Contact forces on a line: energy bounds for AAAAABB with masses 1 : 1

Particles on a continuous line, at zero total momentum, have H = Σpᵢ²/2mᵢ − Σgᵢⱼ δ(xᵢ − xⱼ), with ħ = 1, masses m_A = 1 and m_B = 1, and couplings g_AA = 1, g_AB = 2 and g_BB = 2. Like particles are bosons. Bound the bottom E of the spectrum of AAAAABB, and test its stability.

Bounds given as decimals are rounded outwards (lower ones down, upper ones up), and decimal values of ε down. Percentages come from the printed numbers.

Pairs. If the kinetic energy is shared out as Σaᵢⱼpᵢⱼ², with pᵢⱼ conjugate to xᵢ − xⱼ, each attractive pair contributes at least −g²/4a. With μ the reduced mass, the naive a = 1/(12μ) drops the pairs' overall motion, and Hall and Post's a = (mᵢ + mⱼ)/(2μΣm) does not. Their optimized version also mixes spectators' momenta into each pᵢⱼ (particles are numbered alphabetically). Percentages are gaps to the best upper bound, relative to its size.
The attractive pairs AA, AB and BB get a = (1/6, 1/6, 1/6) and E ≥ 10 × (−3/2) + 10 × (−6) − 6 = −81 (142%), or a = (2/7, 2/7, 2/7) and E ≥ 10 × (−7/8) + 10 × (−7/2) − 7/2 = −189/4 (41%). With p₁₂ = (p₁ − p₂)/2, p₁₆ = (p₁ − p₆)/2 − (1/11)(p₂ + p₃ + p₄ + p₅) − (3/44)p₇ and p₆₇ = (p₆ − p₇)/2, the shares can be a = (0.1983, 0.3610, 0.3268), rounded down, and E ≥ −43.37 (30%).

Orderings. Cut space into the orderings of the particles, and split each contact's g into shares y and y′ for the two orderings that meet there. In one ordering, give the particles numbers u that step up by y from left to right. Completing the squares |∂ᵢΨ + 2mᵢuᵢΨ|², with Σmu shifted to 0, absorbs those shares and leaves the energy ε = −2[Σmu² − (Σmu)²/Σm], so E ≥ min ε. One choice is y = g/2. Another is Barta's, 2mᵢuᵢ = −∂ᵢ ln ψ for ψ = exp(−Σκᵢⱼ|xᵢ − xⱼ|) with κ = μg, and then ε is ψ's local energy. Mirror images are counted together.
Here κ = 1/2 (AA), 1 (AB) and 1 (BB).
ordering | ε for y = g/2 | 2mu from ψ | its ε
AAAAABB | −167/7 | −4, −3, −2, −1, 0, 4, 6 | −41
AAAABAB | −227/7 | −4, −3, −2, −1, 2, 2, 6 | −37
AAAABBA | −227/7 | −4, −3, −2, −1, 2, 4, 4 | −33
AAABAAB | −234/7 | −4, −3, −2, 0, 1, 2, 6 | −35
AAABABA | −293/7 | −4, −3, −2, 0, 1, 4, 4 | −31
AAABBAA | −257/7 | −4, −3, −2, 0, 2, 3, 4 | −29
AABAAAB | −223/7 | −4, −3, −2, 0, 1, 2, 6 | −35
AABAABA | −278/7 | −4, −3, −2, 0, 1, 4, 4 | −31
AABABAA | −45 | −4, −3, −2, 0, 2, 3, 4 | −29
ABAAAAB | −194/7 | −4, −4, −1, 0, 1, 2, 6 | −37
ABAAABA | −35 | −4, −4, −1, 0, 1, 4, 4 | −33
BAAAAAB | −21 | −6, −2, −1, 0, 1, 2, 6 | −41
Halving is limited by AABABAA, where u = (0, 1/2, 3/2, 5/2, 7/2, 9/2, 5) and E ≥ −2[265/4 − (35/2)²/7] = −45 (35%). Barta's choice is limited by AAAAABB, and gives E ≥ −41 (23%).

Best shares. Maximizing min ε, with y + y′ ≥ g at each contact, is a convex problem, whose solution is rounded here. The last column compares its multipliers with the orderings' probabilities in the best one-term trial state, each rounded so that they add up to 1.
ordering | y | ε | probability
AAAAABB | 0.5, 0.5, 0.5, 0.5, 1.603, 1 | −33.52 | 0.077 / 0.068
AAAABAB | 0.5, 0.5, 0.5, 1.264, 0.397, 1.548 | −33.51 | 0.086 / 0.079
AAAABBA | 0.5, 0.5, 0.5, 1.331, 1, 0.452 | −33.51 | 0.104 / 0.106
AAABAAB | 0.5, 0.5, 0.943, 0.736, 0.5, 1.586 | −33.50 | 0.090 / 0.086
AAABABA | 0.5, 0.5, 0.995, 0.669, 1.25, 0.414 | −33.51 | 0.109 / 0.114
AAABBAA | 0.5, 0.5, 1.044, 1, 0.75, 0.5 | −33.52 | 0.115 / 0.125
AABAAAB | 0.5, 0.633, 1.057, 0.5, 0.5, 1.613 | −33.51 | 0.088 / 0.086
AABAABA | 0.5, 0.673, 1.005, 0.5, 1.291, 0.387 | −33.50 | 0.108 / 0.114
AABABAA | 0.5, 0.709, 0.956, 0.956, 0.709, 0.5 | −33.50 | 0.058 / 0.063
ABAAAAB | 0.331, 1.367, 0.5, 0.5, 0.5, 1.638 | −33.50 | 0.082 / 0.078
ABAAABA | 0.362, 1.327, 0.5, 0.5, 1.327, 0.362 | −33.52 | 0.050 / 0.052
BAAAAAB | 1.669, 0.5, 0.5, 0.5, 0.5, 1.669 | −33.50 | 0.033 / 0.029
So E ≥ −33.52, and with six decimals in y, E ≥ −33.504 (0.28%, 0.1 s).

Upper bounds. The state exp(−Σ c × gap between neighbours) is continuous if each rate c depends only on the two groups that the gap separates, and an ordering then has weight Π1/c, as does its mirror image.
Barta's ψ has c = 4 (A|AAAABB), 6 (B|AAAAAB), 7 (AA|AAABB), 8 (AB|AAAAB), 10 (BB|AAAAA), 9 (AAA|AABB), 9 (AAB|AAAB) and 10 (ABB|AAAA), and the weighted mean of its ε gives E ≤ −33.23. Rates (4.2, 5.6, 7.2, 7.9, 9.3, 9.1, 9.1, 9.8) give −33.387, and a sum of six such terms gives −33.411 (11 s).

Result. The same method bounds the fragments, whose energies are the break-up thresholds. For the whole cluster, −33.504 ≤ E ≤ −33.411. The thresholds obey E(AAAABB) ≥ −23.028, E(AAAAAB) ≥ −16.170, E(AAABB) + E(AA) ≥ −15.031 and E(AAAAB) + E(AB) ≥ −11.210, and the rest are no lower than the last, so AAAAABB is stable by at least 10.